Local energies for the spin-1/2 XXZ model on a graph of six sites and nine bonds

The bonds ⟨ij⟩ are 1–2, 1–3, 2–4, 2–5, 3–4, 3–5, 4–5, 4–6, 5–6. H = Σ J [Δ SᵢᶻSⱼᶻ − SᵢˣSⱼˣ − SᵢʸSⱼʸ], in the sector whose total Sᶻ is N below its maximum. Enclose the lowest eigenvalue E₀ for
  (a) N = 3; J = 4; Δ = 1
  (b) N = 3; J = 4; Δ = 4
  (c) N = 3; J = 8 on 4–5, 4 on 1–2, 1–3 and 16 elsewhere; Δ = 1/2

Bounds are rounded outwards (lower ones down, upper ones up). Percentages come from the rounded numbers as printed.

(a) No off-diagonal element is positive, so by Perron–Frobenius some ground state is nonnegative and has every symmetry. Up to the site permutations (2 3) and (4 5), and flipping all spins, the amplitudes (with their weights) are ψ₁ on ↓↓↓↑↑↑ (2), ψ₂ on ↓↓↑↓↑↑ (8), ψ₃ on ↓↓↑↑↑↓ (4), ψ₄ on ↓↑↑↓↓↑ (2), ψ₅ on ↓↑↑↓↑↓ (4). The weight w counts the configurations that share an amplitude. H is symmetric for the squared norm Σ wψ², and ⟨H⟩ = Σ wψ(Hψ)/Σ wψ². On the amplitudes, H acts as
  (Hψ)₁ = ψ₁ − 8ψ₂
  (Hψ)₂ = −2ψ₁ − 3ψ₂ − 2ψ₃ − 2ψ₄ − 2ψ₅
  (Hψ)₃ = −4ψ₂ − ψ₃ − 2ψ₄ − 4ψ₅
  (Hψ)₄ = −8ψ₂ − 4ψ₃ − 7ψ₄ − 4ψ₅
  (Hψ)₅ = −4ψ₂ − 4ψ₃ − 2ψ₄ − 5ψ₅
The row sums are −7, −11, −11, −23, −15, so E₀ ≥ −23 (Gershgorin).

For any positive ψ, the lowest level is a weighted average of the entry-by-entry ratios Hψ/ψ, as the overlap of ψ with that nonnegative ground state shows. So the least ratio is a lower bound (Barta), while ⟨H⟩ is an upper bound. ψ = (1, 2, 3, 5, 3) gives Hψ = (−15, −30, −33, −75, −45), with ratios −15, −15, −11, −15, −15. The least gives E₀ ≥ −15, and ⟨H⟩ = (−30 − 480 − 396 − 750 − 540)/(2 + 32 + 36 + 50 + 36) = −183/13 ≤ −14.0769.

ψ = (5, 8, 9, 20, 12) gives Hψ = (−59, −116, −129, −288, −168), with ratios of about −11.8, −14.5, −14.33, −14.4, −14. The least gives E₀ ≥ −29/2 = −14.5, and ⟨H⟩ = (−590 − 7424 − 4644 − 11520 − 8064)/(50 + 512 + 324 + 800 + 576) ≤ −14.2537.

ψ = (18, 33, 37, 83, 48) gives Hψ = (−246, −471, −527, −1185, −686), with ratios of about −13.67, −14.27, −14.24, −14.28, −14.29. The least gives E₀ ≥ −343/24 ≥ −14.2917, and ⟨H⟩ = (−8856 − 124344 − 77996 − 196710 − 131712)/(648 + 8712 + 5476 + 13778 + 9216) ≤ −14.2642.

Hence −14.2917 ≤ E₀ ≤ −14.2642, a gap of 0.38% of the trial energy's depth below the best unsymmetrized configuration (at −7). Numerically (uncertified) E₀ ≈ −14.2647, so the lower bound has 98% of the slack.

(b) Now
  (Hψ)₁ = 4ψ₁ − 8ψ₂
  (Hψ)₂ = −2ψ₁ − 6ψ₂ − 2ψ₃ − 2ψ₄ − 2ψ₅
  (Hψ)₃ = −4ψ₂ − 4ψ₃ − 2ψ₄ − 4ψ₅
  (Hψ)₄ = −8ψ₂ − 4ψ₃ − 28ψ₄ − 4ψ₅
  (Hψ)₅ = −4ψ₂ − 4ψ₃ − 2ψ₄ − 14ψ₅
The row sums are −4, −14, −14, −44, −24, so E₀ ≥ −44.

ψ = (1, 1, 1, 6, 2) gives Hψ = (−4, −26, −28, −188, −48), with ratios of about −4, −26, −28, −31.33, −24. The least gives E₀ ≥ −94/3 ≥ −31.3334, and ⟨H⟩ = (−8 − 208 − 112 − 2256 − 384)/(2 + 8 + 4 + 72 + 16) = −1484/51 ≤ −29.0980.

ψ = (1, 2, 2, 16, 3) gives Hψ = (−12, −56, −60, −484, −90), with ratios −12, −28, −30, −30.25, −30. The least gives E₀ ≥ −121/4 = −30.25, and ⟨H⟩ = (−24 − 896 − 480 − 15488 − 1080)/(2 + 32 + 16 + 512 + 36) = −8984/299 ≤ −30.0468.

ψ = (3, 9, 10, 80, 15) gives Hψ = (−60, −270, −296, −2412, −446), with ratios of about −20, −30, −29.6, −30.15, −29.73. The least gives E₀ ≥ −30.15, and ⟨H⟩ = (−360 − 19440 − 11840 − 385920 − 26760)/(18 + 648 + 400 + 12800 + 900) ≤ −30.0907.

Hence −30.15 ≤ E₀ ≤ −30.0907, a gap of 2.8% of the trial energy's depth below the best unsymmetrized configuration (at −28). Numerically E₀ ≈ −30.0957, so the lower bound has 92% of the slack.

(c) Now
  (Hψ)₁ = −2ψ₁ − 32ψ₂
  (Hψ)₂ = −8ψ₁ − 5ψ₂ − 8ψ₃ − 8ψ₄ − 2ψ₅
  (Hψ)₃ = −16ψ₂ − 3ψ₃ − 2ψ₄ − 16ψ₅
  (Hψ)₄ = −32ψ₂ − 4ψ₃ − 12ψ₄ − 16ψ₅
  (Hψ)₅ = −4ψ₂ − 16ψ₃ − 8ψ₄ − 6ψ₅
The row sums are −34, −31, −37, −64, −34, so E₀ ≥ −64.

ψ = (1, 1, 1, 2, 1) gives Hψ = (−34, −39, −39, −76, −42), with ratios −34, −39, −39, −38, −42. The least gives E₀ ≥ −42, and ⟨H⟩ = (−68 − 312 − 156 − 304 − 168)/(2 + 8 + 4 + 8 + 4) = −504/13 ≤ −38.7692.

ψ = (6, 7, 8, 14, 8) gives Hψ = (−236, −275, −292, −552, −316), with ratios of about −39.33, −39.29, −36.5, −39.43, −39.5. The least gives E₀ ≥ −79/2 = −39.5, and ⟨H⟩ = (−2832 − 15400 − 9344 − 15456 − 10112)/(72 + 392 + 256 + 392 + 256) = −6643/171 ≤ −38.8479.

ψ = (26, 30, 32, 61, 34) gives Hψ = (−1012, −1170, −1242, −2364, −1324), with ratios of about −38.92, −39, −38.81, −38.75, −38.94. The least gives E₀ ≥ −39, and ⟨H⟩ = (−52624 − 280800 − 158976 − 288408 − 180064)/(1352 + 7200 + 4096 + 7442 + 4624) ≤ −38.8796.

Hence −39 ≤ E₀ ≤ −38.8796, a gap of 0.45% of the trial energy's depth below the best unsymmetrized configuration (at −12). Numerically E₀ ≈ −38.8799, so the lower bound has over 99% of the slack.